Second-order bounds on the π population of C6 in 4-thiouracil

4-Thiouracil, C₄H₄N₂OS, is the planar ring NH–C(O)–NH–C(S)–CH–CH, numbered 1 to 6 in that order, with O7 on C2 and S8 on C4. The ring atoms lie on a circle in the yz plane, with z pointing from its centre to N1 and numbers increasing from +z towards +y, and outside bonds are radial. It has N1–C2 = 1.39, C2–N3 = 1.39, N3–C4 = 1.38, C4–C5 = 1.45, C5–C6 = 1.36, C6–N1 = 1.37, C2–O7 = 1.22, C4–S8 = 1.66, N–H = 1.01 and C–H = 1.09 Å. Ĥ is the Coulomb Hamiltonian of 10 π electrons (56 more are frozen) in 8 orbitals: π₁² π₂² π₃² π₄² π₅² of Hartree–Fock (RHF) in cc-pVDZ, and the 3 virtual π combinations closest to the STO-3G space. Its rounded integrals define a finite-basis problem, not the continuum one. Energies are in Eh, with totals counted from E(RHF) = −735.142 Eh. The Fock levels are π₁ −0.666 (28% on C2), π₂ −0.538 (37% each on N1 and N3), π₃ −0.516 (40% on O7), π₄ −0.391, π₅ −0.322 (58% on S8), π₆ 0.137 (35% on C4), π₇ 0.228 (44% on C2) and π₈ 0.359 (23% on C5). Percentages are uncertified weights of orbitals on atoms and, below, of vectors in excitations i → a of the RHF determinant (only the largest are listed).

ψ is the lowest of 1176 ¹A′ states (in Cs), and A is the π population of C6, the number of electrons in its atomic orbital. Operators are projected on these states. Atomic orbitals are the valence STO-3G functions, projected on the active orbitals and Löwdin-orthogonalized. Enclose ⟨A⟩ in ψ with a width quadratic in the error of the trial states φ: configuration interaction truncated by excitation rank. A sharp floor under the second level may be used. Bounds are rounded outwards. Widths are taken from the printed bounds; other table entries, intermediate steps and diagnostics use unrounded values.

As exceptions, shares of the width and ratios quoted in the text come from the printed numbers. The bound s on the sine of φ's angle to ψ is rounded up.

The one-electron matrix of A has the rounded eigenvalues 0 (×7), 1. Filling the unrounded ones from either end with 5 pairs gives A₋ = 0 ≤ A ≤ A₊ = 2. The second ¹A′ level (79% π₅ → π₆), rounded down, is β = 0.190. A verified Cholesky factorization of Ĥ − β plus a rank-one term proves that only ψ lies below it (this step needs the whole matrix, and is not timed below). Let E and a be the means in φ, r = (Ĥ − E)φ, σ = ‖r‖ and f = (A − a)φ. By Temple and Eckart, the sine of φ's angle to ψ is at most s = σ/√(σ² + (β − E)²).

For x ⊥ φ, subtracting [Ĥ, |x⟩⟨φ| − |φ⟩⟨x|] from A leaves ⟨A⟩ unchanged since ψ is an eigenstate (the hypervirial theorem). In φ, the mean becomes a′ = a − 2⟨r, x⟩ and the spread ρ = ‖f − Kx‖, where K is Ĥ − E projected off φ. Splitting ψ along and across φ then puts ⟨A⟩ between a′ ∓ 2sρ + s²(A∓ − a′ ∓ 2σ‖x‖), and solving Kx ≈ f removes the term linear in s.

CISDTQ has E = −0.0595 and σ = 0.009362, so s = 0.009362/√(0.009362² + 0.2495²) ≈ 0.0375. It has a = 0.92938, ‖f‖ = 0.6038 and ⟨r, f⟩ = −7.92×10⁻⁶. On f, K has mean 0.51552 and root mean square 0.53153, so the best multiple is x = (0.51552/0.53153²) f = 1.82 f, with ρ = 0.6038×√(1 − (0.51552/0.53153)²) ≈ 0.147. With x minimizing ρ among m vectors f, Kf, …:
m | ms | ρ | ‖x‖ | a′ | 2sρ | lower | upper
0 | – | 0.604 | 0 | 0.92938 | 0.0453 | 0.882 | 0.977
1 | 3 | 0.147 | 1.10 | 0.92941 | 0.0110 | 0.917 | 0.942
2 | 8 | 0.0767 | 1.21 | 0.92948 | 0.00575 | 0.922 | 0.937
4 | 14 | 0.0314 | 1.28 | 0.92946 | 0.00236 | 0.9257 | 0.9334
8 | 20 | 0.00458 | 1.31 | 0.92947 | 0.000344 | 0.9277 | 0.9314
16 | 28 | 9.39×10⁻⁵ | 1.31 | 0.92947 | 7.04×10⁻⁶ | 0.9281 | 0.9311

At m = 16 the bounds are 0.92947 − 7.04×10⁻⁶ − 0.00141×(0.929 + 0.025) and 0.92947 + 7.04×10⁻⁶ + 0.00141×(1.071 + 0.025). The two terms in ρ are then 0.47% of the width, against 95% at m = 0. The last x is 23% π₅ → π₆, 14% π₂ → π₆ and 13% π₃ → π₆, and its largest contributions to a′ − a are 1.5×10⁻⁵ (π₃² π₄² π₅² → π₆² π₇² π₈²), 9.0×10⁻⁶ (π₃² π₄² π₅ → π₆ π₇² π₈²) and 7.1×10⁻⁶ (π₂ π₃² π₄² → π₆ π₇² π₈²).

Diagonalization gives 0.9295, from which these errors are counted. Each row uses the first m within 15% of its best width (before clipping to A's range), and the last column divides its width by 0.0544, the distance from RHF's 0.8751 to the uncertified true 0.9295 (A₋ or A₊ marks a bound no better than that):
φ | dimension | σ | s | error of a | of the last a′ | width at m = 0 | m used | lower | upper | relative width
RHF | 1 | 0.231 | 0.773 | −0.054 | 0.011 | 2.0 | 2 | A₋ | A₊ | 37
CISD | 136 | 0.0684 | 0.268 | −0.0066 | −0.00018 | 0.80 | 8 | 0.84 | 1.03 | 3.5
CISDT | 466 | 0.0622 | 0.244 | −0.0032 | −0.00028 | 0.72 | 8 | 0.86 | 1.01 | 2.8
CISDTQ | 901 | 0.00936 | 0.0375 | −8.8×10⁻⁵ | −2.2×10⁻⁶ | 0.095 | 16 | 0.9281 | 0.9311 | 0.055
CISDTQ5 | 1126 | 0.00725 | 0.0291 | −3.2×10⁻⁵ | −2.3×10⁻⁶ | 0.073 | 16 | 0.9286 | 0.9304 | 0.033

From CISD to CISDTQ5, s falls 9.2-fold, the plain width 11-fold and the corrected one 110-fold. The RHF value, 0.87506, is first excluded by CISDTQ, and CISDTQ5 proves that correlation in this space raises ⟨A⟩ by 0.0535 to 0.0554. Of the uncertified shift, 0.0544, changes of occupation (chiefly π₃ −0.035, π₄ −0.036, π₅ −0.044, π₆ +0.061 and π₇ +0.049) supply 0.0159. The other 0.0385 is off-diagonal, A_pq times the density matrix, with its largest terms from π₅–π₆ (2×0.166×0.0599 ≈ 0.020), π₂–π₆ (2×0.178×0.0374 ≈ 0.013) and π₃–π₇ (2×0.0989×0.0384 ≈ 0.0076).